How low can the energy of WF₆ go?

128 nonrelativistic electrons move in the continuum among 7 fixed point nuclei: one of charge 74 and six of charge 9. All Coulomb terms are included. E is the infimum of the ground-state energy, in hartrees, over all positions of the nuclei. Bound it by hand.

Final and intermediate bounds are rounded outwards (lower ones down, upper ones up) unless marked ≈, with the constant K rounded down. Gaps come from the printed bounds.

1. The united atom. Drop every repulsion, and give a nucleus of charge Z the share Z/128 of the kinetic energy. The Hamiltonian becomes an average of bare atoms of charge 128, whose shells fill as 2, 8, 18, 32, 50, 18:
E ≥ −8192·(2 + 8/4 + 18/9 + 32/16 + 50/25 + 18/36) ≥ −86020.

2. The nearest nucleus. The potential is linear in each nuclear charge, so at worst each is 0 or 74. By Baxter's inequality the whole potential energy is at least −Σ 149/dᵢ, where dᵢ is electron i's distance from the nearest nucleus. The kinetic energy at density ρ is at least K∫ρ^(5/3) (Lieb–Thirring), with K = 2.23 (Frank, Hundertmark, Jex and Nam), and Kρ^(5/3) − Wρ ≥ −cW₊^(5/2) with c = 0.4(0.6/K)^(3/2). Here c ≤ 0.0559. For W = 149/d − 149/0.09, ∫W₊^(5/2) ≤ 7·(5π²/4)·149^(5/2)·√0.09 ≤ 7021000, so
E ≥ −0.0559·7021000 − 128·149/0.09 ≥ −604390.

3. Teller's theorem. By Lieb and Oxford, Σ 1/rᵢⱼ averages at least the Hartree energy D less 1.68∫ρ^(4/3). Since 1.68ρ^(4/3) ≤ 0.09ρ^(5/3) + 0.84²ρ/0.09, that costs 0.84²·128/0.09 ≤ 1004 and leaves K = 2.14, with c ≤ 0.0594. What remains is a Thomas–Fermi functional, in which atoms never bind, so each nucleus can be treated alone. The tangent to D at a cloud that screens Z/r to W = Z/(r(1 + ar)²) costs 0.4Z²a, and ∫W^(5/2) = (35π²/32)Z^(5/2)/√a.
W, with a = 3.6: 0.4·74²·3.6 + 0.0594·(35π²/32)·74^(5/2)/√3.6 ≤ 23810
F, with a = 1.8: 0.4·9²·1.8 + 0.0594·(35π²/32)·9^(5/2)/√1.8 ≤ 174.5
So E ≥ −23810 − 6·174.5 − 1004 ≥ −25870.

4. Separate atoms as the trial state. For this bound, take the fillings 1s² 2p⁶ 2s² 3d¹⁰ 3s² 3p⁶ 4f¹⁴ 4s² 4p⁶ 4d¹⁰ 5g¹⁴ and 1s² 2p⁶ 2s¹, which needn't be the atom's own. Average over determinants and drop exchange. By Newton's theorem each pair repels by at most ⟨1/r⟩ of its later member, so each subshell sees a point charge Z* and can be hydrogenic. Within a nodeless one there is a further factor 1 − C(4n, 2n)/16ⁿ, at most 5/8 for 1s, 0.73 for 2p, 0.78 for 3d, 0.81 for 4f and 0.83 for 5g. Some combination of hydrogenic 3d and 4d is orthogonal to the 3d already chosen, and serves as 4d with energy at most −Z*²/32; likewise for 2s, 3s, 3p, 4s and 4p.
W 1s²: Z* = 74 − 5/16 = 73.6875, energy −2·73.6875²/2 ≤ −5429
W 2p⁶: Z* = 74 − 2 − 2.5·0.73 = 70.175, energy −6·70.175²/8 ≤ −3693
W 2s²: Z* = 74 − 8 − 0.5 = 65.5, energy −2·65.5²/8 ≤ −1072
W 3d¹⁰: Z* = 74 − 10 − 4.5·0.78 = 60.49, energy −10·60.49²/18 ≤ −2032
W 3s²: Z* = 74 − 20 − 0.5 = 53.5, energy −2·53.5²/18 ≤ −318
W 3p⁶: Z* = 74 − 22 − 2.5 = 49.5, energy −6·49.5²/18 ≤ −816
W 4f¹⁴: Z* = 74 − 28 − 6.5·0.81 = 40.735, energy −14·40.735²/32 ≤ −725
W 4s²: Z* = 74 − 42 − 0.5 = 31.5, energy −2·31.5²/32 ≤ −62
W 4p⁶: Z* = 74 − 44 − 2.5 = 27.5, energy −6·27.5²/32 ≤ −141
W 4d¹⁰: Z* = 74 − 50 − 4.5 = 19.5, energy −10·19.5²/32 ≤ −118
W 5g¹⁴: Z* = 74 − 60 − 6.5·0.83 = 8.605, energy −14·8.605²/50 ≤ −20
F 1s²: Z* = 9 − 5/16 = 8.6875, energy −2·8.6875²/2 ≤ −75.47
F 2p⁶: Z* = 9 − 2 − 2.5·0.73 = 5.175, energy −6·5.175²/8 ≤ −20.08
F 2s¹: Z* = 9 − 8 = 1, energy −1²/8 ≤ −0.12
Adding the atoms, E ≤ −14426 − 6·95.67 ≤ −15000.

Result: −25870 ≤ E ≤ −15000. Relative to the trial state's total binding, 15000, the gaps are 473% (united atom), 3929% (Baxter and Lieb–Thirring) and 72.5% (Teller). Step 1 isn't extensive: for 5 copies of WF₆ the united atom gives −204800·(2 + 8/4 + 18/9 + 32/16 + 50/25 + 72/36 + 98/49 + 128/64 + 162/81 + 70/100) ≈ −3830000, below step 2's −3021950.